A lower bound worked in full for HNSNH with N2–S at 2.6 Å, (4e, 4o)

The model geometry is planar Cs, with these bond lengths in Å: N1–S 1.53; N2–S 1.55; N1–H1 1.02; N2–H2 1.02. Angles: N2–S–N1 115°, H1–N1–S 114°, H2–N2–S 109°. Dihedrals: N2–S–N1–H1 0°, H2–N2–S–N1 180°. From there N2–S is set to 2.6 Å, the pieces moving rigidly. H is the Coulomb Hamiltonian of 4 electrons in the 4 natural orbitals of a ¹A′ CASSCF/def2-SVP solution, with 14 inner orbitals (12 a′, 2 a″) kept full.

Orbitals (Cs labels; main atomic weights):
1 (a′): σ(N2–S); N2 2p 52%, S 3p 39%
2 (a″): mixed π; N2 2p 52%, N1 2p 35%
3 (a″): π*(N–S); N2 2p 48%, N1 2p 34%
4 (a′): σ*(N2–S); N2 2p 47%, S 3p 42%

With E_pq = Σ_σ a†_pσ a_qσ, and leaving out the constant energy of the nuclei and inner orbitals, H = Σ h_pq E_pq + ½ Σ (pq|rs)(E_pq E_rs − δ_qr E_ps). The integrals below, rounded to whole millihartrees (mEh), define this finite model, whose lower bounds say nothing about the continuum. Those not related to them by permutation symmetry are zero.
h₁₁ = −1384, h₂₂ = −1293, h₃₃ = −1256, h₄₄ = −1284, h₁₄ = 191, h₂₃ = −230
(11|11) = 387, (22|22) = 378, (33|33) = 377, (44|44) = 408, (11|22) = 335, (11|33) = 334, (11|44) = 393, (22|33) = 377, (22|44) = 343, (33|44) = 344
(12|12) = 13, (13|13) = 12, (14|14) = 176, (23|23) = 213, (24|24) = 13, (34|34) = 13
(11|14) = −68, (11|23) = 79, (12|13) = 5, (12|24) = −6, (12|34) = −12, (13|24) = −11, (13|34) = −5, (14|22) = −65, (14|23) = −151, (14|33) = −55, (14|44) = −65, (22|23) = 55, (23|33) = 45, (23|44) = 76, (24|34) = 6

Enclose its lowest singlet energy E by a trial state and a certificate short enough to check.

Energy bounds are rounded outwards (lower ones down, upper ones up), and floors on eigenvalues are rounded down. Gaps come from the printed energies.

The determinant Φ with occupations |2200⟩ has E₀ = 2h₁₁ + 2h₂₂ + (11|11) + (22|22) + 4(11|22) − 2(12|12) = −3275. These orthogonal functions have its spin:
E₃₂²Φ/2, with coupling to Φ (23|23) = 213, lies −2h₂₂ + 2h₃₃ − (22|22) + (33|33) − 4(11|22) + 4(11|33) + 2(12|12) − 2(13|13) = 71 above it
E₄₁²Φ/2, with coupling to Φ (14|14) = 176, lies −2h₁₁ + 2h₄₄ − (11|11) + (44|44) − 4(11|22) + 4(22|44) + 2(12|12) − 2(24|24) = 253 above it
E₃₁²E₄₂²Φ/4, with coupling to Φ 0
On Φ and these, H − E₀ has the lower triangle [0; 213, 71; 176, 0, 253; 0, 176, 213, 330]. The coefficients 1, −0.85, −0.51, 0.43 give E ≤ −3275 − 585.578/2.1675 ≤ −3545.16. Full CI, which is numerically exact, gives E ≤ −3559.419, so the correlation energy E₀ − E is 284.419 mEh.

On 4 electrons, H is a sum over pairs of K = (h + h′)/3 + v, where h and h′ act on the pair's two electrons and v is their repulsion. A singlet has on average 3 singlet and 3 triplet pairs. Each costs at least K's lowest eigenvalue for its spin (the D condition). The normalized pair 11 has 2×(−1384)/3 + 387 = −535.7, and 12 has (−1384 − 1293)/3 + 335 ± 13. Here are K's blocks, as rounded lower triangles, each with a floor on its eigenvalues that was proved by exact elimination.
Singlet 11, 14, 22, 23, 33, 44: [−535.7; −6.1, −320.3; 13.0, −8.5, −484.0; 7.1, −23.0, −30.6, −259.7; 12.0, −7.1, 213.0, −44.8, −460.3; 176.0, −1.9, 13.0, 8.5, 13.0, −448.0] ≥ −685.8
Singlet 12, 13, 24, 34: [−544.3; 7.3, −534.0; −7.3, −163.0, −503.0; −162.0, 3.7, 5.3, −489.7] ≥ −686.4
Triplet 12, 13, 24, 34: [−570.3; −2.7, −558.0; −4.7, 139.0, −529.0; 140.0, −13.7, −6.7, −515.7] ≥ −689.2
Triplet 14, 23: [−672.3; −1.0, −685.7] ≥ −685.8
So E ≥ −3×686.4 − 3×689.2 = −4126.8, a gap of 199% of the correlation energy.

Holes give the Q condition. The full shell has the Fock elements F₁₁ = −1384 + 387 + 2×335 − 13 + 2×334 − 12 + 2×393 − 176 = 926, F₂₂ = −1293 + 378 + 2×335 − 13 + 2×377 − 213 + 2×343 − 13 = 956, F₃₃ = −1256 + 377 + 2×334 − 12 + 2×377 − 213 + 2×344 − 13 = 993, F₄₄ = −1284 + 408 + 2×393 − 176 + 2×343 − 13 + 2×344 − 13 = 1082, F₁₄ = −171 and F₂₃ = 169, and the energy tr(h + F) = −1260. Its 4 holes have −F for h and the same repulsion, and form 3 singlet and 3 triplet pairs.
Singlet 11, 14, 22, 23, 33, 44: [−230.3; −15.6, −100.3; 13.0, −8.5, −259.3; 7.1, −23.0, −1.9, −59.7; 12.0, −7.1, 213.0, −16.0, −285.0; 176.0, −11.3, 13.0, 8.5, 13.0, −313.3] ≥ −485.9
Singlet 12, 13, 24, 34: [−279.3; 27.7, −293.7; −14.0, −163.0, −323.3; −162.0, −3.0, 25.7, −334.7] ≥ −490.2
Triplet 12, 13, 24, 34: [−305.3; 17.7, −317.7; 2.0, 139.0, −349.3; 140.0, −7.0, 13.7, −360.7] ≥ −492.7
Triplet 14, 23: [−452.3; −1.0, −485.7] ≥ −485.8
So E ≥ −1260 − 3×490.2 − 3×492.7 = −4208.7, a gap of 228%.

Subtracting squares first does better. Let γ_pq = ⟨E_pq⟩ and Γ_pq,rs = Σ_στ ⟨a†_pσ a†_qτ a_sτ a_rσ⟩ = Γ_qp,sr = Γ_rs,pq in a real state, so that ⟨H⟩ = Σ h_pq γ_pq + ½ Σ (pr|qs) Γ_pq,rs. ‖B‖² is ⟨B†B⟩ summed over any spin components, and σ_pq = a†_p σ a_q with Pauli's matrices.
s₁ = ‖E₁₄ − 0.9E₂₃ − 0.81E₃₂ + 0.53E₄₁‖² = 0.2809γ₁₁ + 0.6561γ₂₂ + 0.81γ₃₃ + γ₄₄ + 1.2809Γ₁₄,₄₁ + 1.4661Γ₂₃,₃₂ + 1.06Γ₁₁,₄₄ − 2.574Γ₁₂,₄₃ − 2.6586Γ₁₃,₄₂ + 1.458Γ₂₂,₃₃
s₂ = ‖E₁₄ + 0.49E₄₁ + 0.35E₃₃ + 0.07E₂₂‖² = 0.2401γ₁₁ + 0.0049γ₂₂ + 0.1225γ₃₃ + γ₄₄ + 1.2401Γ₁₄,₄₁ + 0.0049Γ₂₂,₂₂ + 0.049Γ₂₃,₂₃ + 0.1225Γ₃₃,₃₃ + 0.98Γ₁₁,₄₄ + 0.2086Γ₁₂,₄₂ + 1.043Γ₁₃,₄₃
s₃ = ‖E₃₃ + 0.99E₂₂ − 0.99E₁₁ − 0.98E₄₄‖² = 0.9801γ₁₁ + 0.9801γ₂₂ + γ₃₃ + 0.9604γ₄₄ + 0.9801Γ₁₁,₁₁ − 1.9602Γ₁₂,₁₂ − 1.98Γ₁₃,₁₃ + 1.9404Γ₁₄,₁₄ + 0.9801Γ₂₂,₂₂ + 1.98Γ₂₃,₂₃ − 1.9404Γ₂₄,₂₄ + Γ₃₃,₃₃ − 1.96Γ₃₄,₃₄ + 0.9604Γ₄₄,₄₄
s₄ = ‖σ₄₄ + 0.58σ₃₃ + 0.05σ₁₁‖² = 0.0075γ₁₁ + 1.0092γ₃₃ + 3γ₄₄ − 0.0075Γ₁₁,₁₁ − 0.058Γ₁₃,₁₃ − 0.116Γ₁₃,₃₁ − 0.1Γ₁₄,₁₄ − 0.2Γ₁₄,₄₁ − 1.0092Γ₃₃,₃₃ − 1.16Γ₃₄,₃₄ − 2.32Γ₃₄,₄₃ − 3Γ₄₄,₄₄
s₅ = ‖E₃₄ − 0.74E₂₁ + 0.7E₂₄ − 0.36E₃₁‖² = 0.6772γ₁₁ + 1.49γ₄₄ − 1.756γ₁₄ + 0.5476Γ₁₂,₂₁ + 0.1296Γ₁₃,₃₁ + 0.49Γ₂₄,₄₂ + Γ₃₄,₄₃ − 1.036Γ₁₂,₂₄ + 0.5328Γ₁₂,₃₁ − 0.504Γ₁₂,₃₄ − 1.48Γ₁₃,₂₄ − 0.72Γ₁₃,₃₄ + 1.4Γ₂₄,₄₃
s₆ = ‖σ₁₁ − 0.49σ₃₃ + 0.23σ₄₄‖² = 3γ₁₁ + 0.7203γ₃₃ + 0.1587γ₄₄ − 3Γ₁₁,₁₁ + 0.98Γ₁₃,₁₃ + 1.96Γ₁₃,₃₁ − 0.46Γ₁₄,₁₄ − 0.92Γ₁₄,₄₁ − 0.7203Γ₃₃,₃₃ + 0.2254Γ₃₄,₃₄ + 0.4508Γ₃₄,₄₃ − 0.1587Γ₄₄,₄₄
s₇ = ‖E₂₄ + 0.4E₂₁ − 0.4E₃₄ + 0.02E₃₁‖² = 0.1604γ₁₁ + 1.16γ₄₄ + 0.784γ₁₄ + 0.16Γ₁₂,₂₁ + 0.0004Γ₁₃,₃₁ + Γ₂₄,₄₂ + 0.16Γ₃₄,₄₃ + 0.8Γ₁₂,₂₄ + 0.016Γ₁₂,₃₁ + 0.04Γ₁₂,₃₄ − 0.32Γ₁₃,₂₄ − 0.016Γ₁₃,₃₄ − 0.8Γ₂₄,₄₃

In ⟨H⟩ − 110.8s₁ − 24s₂ − 6s₃ − 7.6s₄ − 10s₅ − 2.4s₆ − s₇, these coefficients change:
γ₁₁: −1384 − 0.2809×110.8 − 0.2401×24 − 0.9801×6 − 0.0075×7.6 − 0.6772×10 − 3×2.4 − 0.1604×1 ≈ −1440.96
γ₂₂: −1293 − 0.6561×110.8 − 0.0049×24 − 0.9801×6 ≈ −1371.69
γ₃₃: −1256 − 0.81×110.8 − 0.1225×24 − 6 − 1.0092×7.6 − 0.7203×2.4 ≈ −1364.09
γ₄₄: −1284 − 110.8 − 24 − 0.9604×6 − 3×7.6 − 1.49×10 − 0.1587×2.4 − 1.16×1 ≈ −1463.8
γ₁₄: 382 + 1.756×10 − 0.784×1 ≈ 398.78
Γ₁₁,₁₁: 193.5 − 0.9801×6 + 0.0075×7.6 + 3×2.4 ≈ 194.88
Γ₁₂,₁₂: 335 + 1.9602×6 ≈ 346.76
Γ₁₂,₂₁: 13 − 0.5476×10 − 0.16×1 ≈ 7.36
Γ₁₃,₁₃: 334 + 1.98×6 + 0.058×7.6 − 0.98×2.4 ≈ 343.97
Γ₁₃,₃₁: 12 + 0.116×7.6 − 0.1296×10 − 1.96×2.4 − 0.0004×1 ≈ 6.88
Γ₁₄,₁₄: 393 − 1.9404×6 + 0.1×7.6 + 0.46×2.4 ≈ 383.22
Γ₁₄,₄₁: 176 − 1.2809×110.8 − 1.2401×24 + 0.2×7.6 + 0.92×2.4 ≈ 8.04
Γ₂₂,₂₂: 189 − 0.0049×24 − 0.9801×6 ≈ 183
Γ₂₃,₂₃: 377 − 0.049×24 − 1.98×6 ≈ 363.94
Γ₂₃,₃₂: 213 − 1.4661×110.8 ≈ 50.56
Γ₂₄,₂₄: 343 + 1.9404×6 ≈ 354.64
Γ₂₄,₄₂: 13 − 0.49×10 − 1 = 7.1
Γ₃₃,₃₃: 188.5 − 0.1225×24 − 6 + 1.0092×7.6 + 0.7203×2.4 ≈ 188.96
Γ₃₄,₃₄: 344 + 1.96×6 + 1.16×7.6 − 0.2254×2.4 ≈ 364.04
Γ₃₄,₄₃: 13 + 2.32×7.6 − 10 − 0.4508×2.4 − 0.16×1 ≈ 19.39
Γ₄₄,₄₄: 204 − 0.9604×6 + 3×7.6 + 0.1587×2.4 ≈ 221.42
Γ₁₁,₄₄: 176 − 1.06×110.8 − 0.98×24 ≈ 35.03
Γ₁₂,₂₄: −12 + 1.036×10 − 0.8×1 = −2.44
Γ₁₂,₃₁: 10 − 0.5328×10 − 0.016×1 ≈ 4.66
Γ₁₂,₃₄: −22 + 0.504×10 − 0.04×1 = −17
Γ₁₂,₄₂: −130 − 0.2086×24 ≈ −135.01
Γ₁₂,₄₃: −302 + 2.574×110.8 ≈ −16.8
Γ₁₃,₂₄: −24 + 1.48×10 + 0.32×1 = −8.88
Γ₁₃,₃₄: −10 + 0.72×10 + 0.016×1 ≈ −2.78
Γ₁₃,₄₂: −302 + 2.6586×110.8 ≈ −7.43
Γ₁₃,₄₃: −110 − 1.043×24 ≈ −135.03
Γ₂₂,₃₃: 213 − 1.458×110.8 ≈ 51.45
Γ₂₄,₄₃: 12 − 1.4×10 + 0.8×1 = −1.2
Sharing each, unrounded, among its equal moments gives new integrals, and a new K.
Singlet 11, 14, 22, 23, 33, 44: [−570.88; −2.17, −576.99; 13.00, −8.49, −548.46; 7.07, −23.00, −30.64, −497.43; 12.00, −7.07, 51.45, −44.78, −531.47; 35.03, 2.07, 13.00, 8.49, 13.00, −533.03] ≥ −593.31
Singlet 12, 13, 24, 34: [−583.42; 4.66, −584.16; −2.26, −8.15, −583.42; −16.90, −2.45, −1.27, −559.20] ≥ −593.22
Triplet 12, 13, 24, 34: [−598.15; 0.01, −597.93; −0.18, −0.73, −597.62; −0.10, −0.34, −0.07, −597.99] ≥ −598.70
Triplet 14, 23: [−593.07; −1.00, −598.54] ≥ −598.72
So E ≥ −3×593.31 − 3×598.72 = −3576.09, a gap of 5.9%, and with the short trial state −3576.09 ≤ E ≤ −3545.16.

What each square buys, with the weights optimized afresh each time:
square | E ≥ with those up to it | E ≥ with all but it
s₁ | −3628.6 | −4126
s₂ | −3609.6 | −3611.1
s₃ | −3598.6 | −3605.2
s₄ | −3591.7 | −3593.0
s₅ | −3582.1 | −3591.4
s₆ | −3575.4 | −3582.1
s₇ | −3575.1 | −3575.4

A semidefinite program over all squares of aa, a†a† and a†a (DQG) certifies −3563.98 (a gap of 1.6%, in 0.02 s). Adding T1 and T2′, the sums of two squares of cubic operators whose three-electron terms cancel, gives −3559.647 (a gap of 0.080%, in 0.05 s).